Density-matrix conditions for a seven-site cluster with 14 bonds in the Hubbard model

The seven sites have one orbital each, and the 14 bonds are 1–2–…–7, 1–3, 1–4, 1–5, 1–6, 1–7, 2–7, 4–6 and 5–7. The Hamiltonian is H = −t Σ hᵢⱼ + Σ εᵢnᵢ + U Σ nᵢ↑nᵢ↓, where hᵢⱼ = Σσ (c†ᵢσ cⱼσ + h.c.) hops along a bond. Here t = 1 and U = 4, so energies are in units of t. The site energy εᵢ is 1 on site 1, and 0 elsewhere.

We bound E₀, the lowest energy of this finite lattice model with six electrons and any spin, by minimizing ⟨H⟩ under conditions that every two-electron density matrix obeys. The dual solutions are verified in interval arithmetic.

Bounds are rounded outwards (lower ones down, upper ones up). Gaps, gains and their percentages come from the printed numbers.

The one-electron levels are −3.953, −1.075, −0.618, 1, 1.618, 1.780 and 2.248, so six free electrons close a shell below a gap of 1.618. The best determinant found, which breaks spin symmetry with |n↑ − n↓| up to 0.53, gives E₀ ≤ −5.880 and a Lanczos vector of spin 0 over 1225 determinants gives E₀ ≤ −7.009, a correlation energy of 1.129.

Averaged over spin rotations and the four permutations of the sites that preserve H, the one- and two-electron density matrices have 245 distinct entries, which fix ⟨H⟩ and are tied by ⟨Σnᵢ⟩ = 6 and ⟨c†c(Σnᵢ − 6)⟩ = 0. Condition D asks for ⟨A†A⟩ ≥ 0 for every combination A of products cc, which gives blocks of 28 singlet and 21 triplet pairs. Alone, it lets all 15 electron pairs take the ground state of two electrons with the one-body terms divided by 5. That energy is at least −1.3807 for a singlet and −1.0056 for a triplet, so E₀ ≥ 15×(−1.3807) = −20.7105. This puts 5.53 electrons in one orbital.

Q does the same for c†c†, and G for c†c less a constant, with 49 charge and 49 spin operators. T1 and T2 ask for ⟨A†A + AA†⟩ ≥ 0 with A made of ccc or of c†cc, in which three-electron terms cancel; T2 has 343 spin-½ and 147 spin-3/2 operators. Symmetry splits the blocks further.

conditions | largest block | seconds | E₀ ≥ | gap/correlation energy
DQ | 14 | 0.1 | −8.427 | 126%
DG | 21 | 0.2 | −7.421 | 36%
DQG | 21 | 0.2 | −7.373 | 32%
DQG + T1 | 40 | 0.4 | −7.160 | 13%
DQG + T2 terms within a bond | 40 | 0.3 | −7.331 | 29%
DQG + T2 terms on any two sites | 55 | 0.3 | −7.259 | 22%
DQG + T1 + T2 | 124 | 2.2 | −7.071 | 5.5%

The optima found violate the missing conditions by these lowest eigenvalues, for A with a unit vector of coefficients over distinct products of spin orbitals.

optimum | Q (singlet, triplet) | G (charge, spin) | T1 (spin ½, 3/2) | T2 (spin ½, 3/2)
D | −1.8, −1.8 | −1.2, −11 | −1.9, −1.9 | −11, −11
DQ | imposed | −0.20, −0.27 | −0.10, −0.064 | −0.34, −0.29
DG | −0.032, ≥ 0 | imposed | −0.060, −0.022 | −0.073, −0.038
DQG | imposed | imposed | −0.045, −0.016 | −0.065, −0.040
DQG + T1 | imposed | imposed | imposed | −0.014, −0.011

A most violated T2 operator at the DQG optimum has 0.4%, 47.5% and 52.1% of its weight on one, two and three sites. Of the 0.302 that T1 and T2 gain together, T1 alone brings 71% and T2 within bonds 14%. Taking one block out of DQG lowers its unrounded bound by 0.287 for G's spin block, 0.195 for D's singlets, 0.048 for Q's singlets, 0.047 for G's charge block and 0.017 for D's triplets, and by under 0.001 for Q's triplets. Some of the uncertified optimal moments compare with the symmetry-averaged trial state's as follows.

moment | DQ | DQG | all five | trial state
⟨n₁⟩ | 0.635 | 0.589 | 0.560 | 0.548
⟨n₂⟩ | 0.952 | 0.967 | 0.971 | 0.975
⟨n₄⟩ | 0.943 | 0.954 | 0.966 | 0.974
⟨n₅⟩ | 0.788 | 0.784 | 0.783 | 0.777
⟨n₁↑n₁↓⟩ | 0.007 | 0.023 | 0.039 | 0.044
⟨n₂↑n₂↓⟩ | 0.069 | 0.116 | 0.134 | 0.142
⟨n₄↑n₄↓⟩ | 0.067 | 0.100 | 0.127 | 0.137
⟨n₅↑n₅↓⟩ | 0.020 | 0.049 | 0.060 | 0.063
⟨h₁₂⟩ | 0.916 | 0.869 | 0.872 | 0.882
⟨h₁₄⟩ | 0.618 | 0.619 | 0.630 | 0.633
⟨h₁₅⟩ | 0.412 | 0.468 | 0.476 | 0.474
⟨h₂₃⟩ | 0.780 | 0.834 | 0.805 | 0.804
⟨h₂₇⟩ | 1.015 | 0.957 | 1.042 | 1.078
⟨S₁·S₂⟩ | −0.271 | −0.127 | −0.116 | −0.111
⟨S₁·S₄⟩ | −0.095 | −0.060 | −0.045 | −0.040
⟨S₁·S₅⟩ | −0.042 | −0.028 | −0.024 | −0.021
⟨S₂·S₃⟩ | −0.188 | −0.149 | −0.121 | −0.116
natural occupation 2 | 1.871 | 1.817 | 1.818 | 1.841
natural occupation 3 | 1.767 | 1.706 | 1.776 | 1.818
natural occupation 4 | 0.129 | 0.199 | 0.157 | 0.136
natural occupation 5 | 0.120 | 0.150 | 0.142 | 0.121

As U varies, the first three rungs give these lower bounds.

U | best determinant | trial spin | E₀ ≤ | DQ | DG | DQG | last gap/correlation energy
−4 | −17.224 | 0 | −18.263 | −60.592 | −18.548 | −18.520 | 25%
1 | −9.894 | 0 | −9.966 | −10.146 | −9.992 | −9.988 | 31%
2 | −8.514 | 0 | −8.808 | −9.358 | −8.915 | −8.897 | 30%
4 | −5.880 | 0 | −7.009 | −8.427 | −7.421 | −7.373 | 32%
8 | −3.898 | 0 | −5.108 | −7.688 | −6.129 | −6.090 | 81%
16 | −2.685 | 0 | −3.827 | −7.238 | −5.390 | −5.341 | 133%